Building the Kantorovich potential of four electrons on 9 sites of a square lattice

A finite lattice model has four electrons, at most one per site. The sites are A (0,0), B (2,0), C (0,1), D (1,1), E (2,1), F (0,2), G (1,2), H (2,2), J (3,2):

  A   B
  C D E
  F G H J

The softened Coulomb pair energy 240/(r + 2) is rounded to w = 80, 70, 60, 57, 50, 48, 46, 43 at squared distances r² = 1, 2, 4, 5, 8, 9, 10, 13. The mean occupations are ρ = A 0.4, B 0.8, C 0.2, D 0.4, E 0.8, F 0.2, G 0.2, H 0.4, J 0.6. A plan is a mixture of configurations (lists of occupied sites) with these means, and V is the least mean repulsion of any plan. No quantum state with these occupations has less.

The pair energies are
   B  C  D  E  F  G  H  J
A 60 80 70 57 60 57 50 43
B    57 70 80 50 57 60 57
C       80 60 80 70 57 46
D          80 70 80 70 57
E             57 70 80 70
F                80 60 48
G                   80 60
H                      80

Given any potential u on the sites, call a configuration's repulsion minus its sum of u its net energy. If c is the lowest of the 126 net energies, averaging gives V ≥ c + Σ u_i ρ_i. Start from the Hartree potential Σ_{j≠i} w_ij ρ_j, rounded: u = A 207, B 207, C 238, D 256, E 230, F 222, G 254, H 247, J 204. The lowest is BCGH, with c = 381 − 207 − 238 − 254 − 247 = −565, so V ≥ −565 + 898.8 = 333.8.

If every lowest configuration has at most k electrons in a set S, but ρ(S) > k, raising u on S by δ gains δ(ρ(S) − k), until a fuller configuration ties. Each step scans many sets for an S with a large gain. It lists the configurations that are lowest, then one that ties with them soonest and its present net energy. A site written twice counts double, and is raised by 2δ.
1. S = BE has ρ = 1.6 but gets 1 from BCGH. BCEG has 2 there, at 394 − 207 − 238 − 230 − 254 = −535, so δ = 30. Now u = (207, 237, 238, 256, 260, 222, 254, 247, 204), c = −595, V ≥ 351.8.
2. S = ABDEJ has ρ = 3 but gets at most 2 from BCEG, BCGH. ABEG has 3 there, at 381 − 207 − 237 − 260 − 254 = −577, so δ = 18. Now u = (225, 255, 238, 274, 278, 222, 254, 247, 222), c = −631, V ≥ 369.8.
3. S = HJ has ρ = 1 but gets none from ABEG, BCEG. BCEH has 1 there, at 394 − 255 − 238 − 278 − 247 = −624, so δ = 7. Now u = (225, 255, 238, 274, 278, 222, 254, 254, 229), c = −631, V ≥ 376.8.
4. S = AFHJ has ρ = 1.6 but gets at most 1 from ABEG, BCEG, BCEH, BDGJ. ABGJ has 2 there, at 334 − 225 − 255 − 254 − 229 = −629, so δ = 2. Now u = (227, 255, 238, 274, 278, 224, 254, 256, 231), c = −633, V ≥ 378.
5. S = ABEFHJ has ρ = 3.2 but gets at most 3 from ABEG, ABGJ, ADEJ, AEGJ, BCEH, BDGJ. ABEH has 4 there, at 387 − 227 − 255 − 278 − 256 = −629, so δ = 4. Now u = (231, 259, 238, 274, 282, 228, 254, 260, 235), c = −645, V ≥ 378.8.
6. S = BDEGHJ has ρ = 3.2 but gets 3 from ABEG, ABEH, ABGJ, ADEJ, AEGJ, BCEH. BDGJ has 4 there, at 381 − 259 − 274 − 254 − 235 = −641, so δ = 4. Now u = (231, 263, 238, 278, 286, 228, 258, 264, 239), c = −657, V ≥ 379.6.
7. S = BEFJ has ρ = 2.4 but gets 2 from ABEG, ABEH, ABGJ, ADEJ, AEGJ, BCEH, BDGJ. BCEJ has 3 there, at 370 − 263 − 238 − 286 − 239 = −656, so δ = 1. Now u = (231, 264, 238, 278, 287, 229, 258, 264, 240), c = −659, V ≥ 380.
8. S = BDEEFGHJ has ρ = 4.2 but gets at most 4 from ABEG, ABEH, ABGJ, ADEJ, AEGJ, BCEH, BCEJ, BDFJ, BDGJ. BEFJ has 5 there, at 362 − 264 − 287 − 229 − 240 = −658, so δ = 1. Now u = (231, 265, 238, 279, 289, 230, 259, 265, 241), c = −663, V ≥ 380.2.

The lowest configurations can now be mixed into ρ, and such a plan attains the bound:
probability | configuration | repulsion | sum of u
0.2 | ABEH | 60 + 57 + 50 + 80 + 60 + 80 = 387 | 1050
0.2 | ADEJ | 70 + 57 + 43 + 80 + 57 + 70 = 377 | 1040
0.2 | BCEH | 57 + 80 + 60 + 60 + 57 + 80 = 394 | 1057
0.2 | BDGJ | 70 + 57 + 57 + 80 + 57 + 60 = 381 | 1044
0.2 | BEFJ | 80 + 50 + 57 + 57 + 70 + 48 = 362 | 1025
Hence V = 0.2·387 + 0.2·377 + 0.2·394 + 0.2·381 + 0.2·362 = 380.2, which is 69.56 below the mean field, Σ_{i<j} w_ij ρ_i ρ_j = 449.76. Relative to that 69.56, the gap was 67% initially, 15% after step 2, 3.2% after step 4, 0.86% after step 6 and 0.29% after step 7.

Other starting points would have given:
trial potential | u, rounded | lowest | V ≥ | gap
zero | 0, 0, 0, 0, 0, 0, 0, 0, 0 | ABFJ | 318 | 89%
the Fermi–Amaldi potential, 3/4 of Σ_{j≠i} w_ij ρ_j | 155, 155, 179, 192, 173, 167, 191, 186, 153 | BCGJ | 343.8 | 52%
the potential of ρ less the one unit of charge nearest the site (its own first) | 163, 191, 174, 208, 214, 162, 190, 199, 172 | BCEH | 376.4 | 5.5%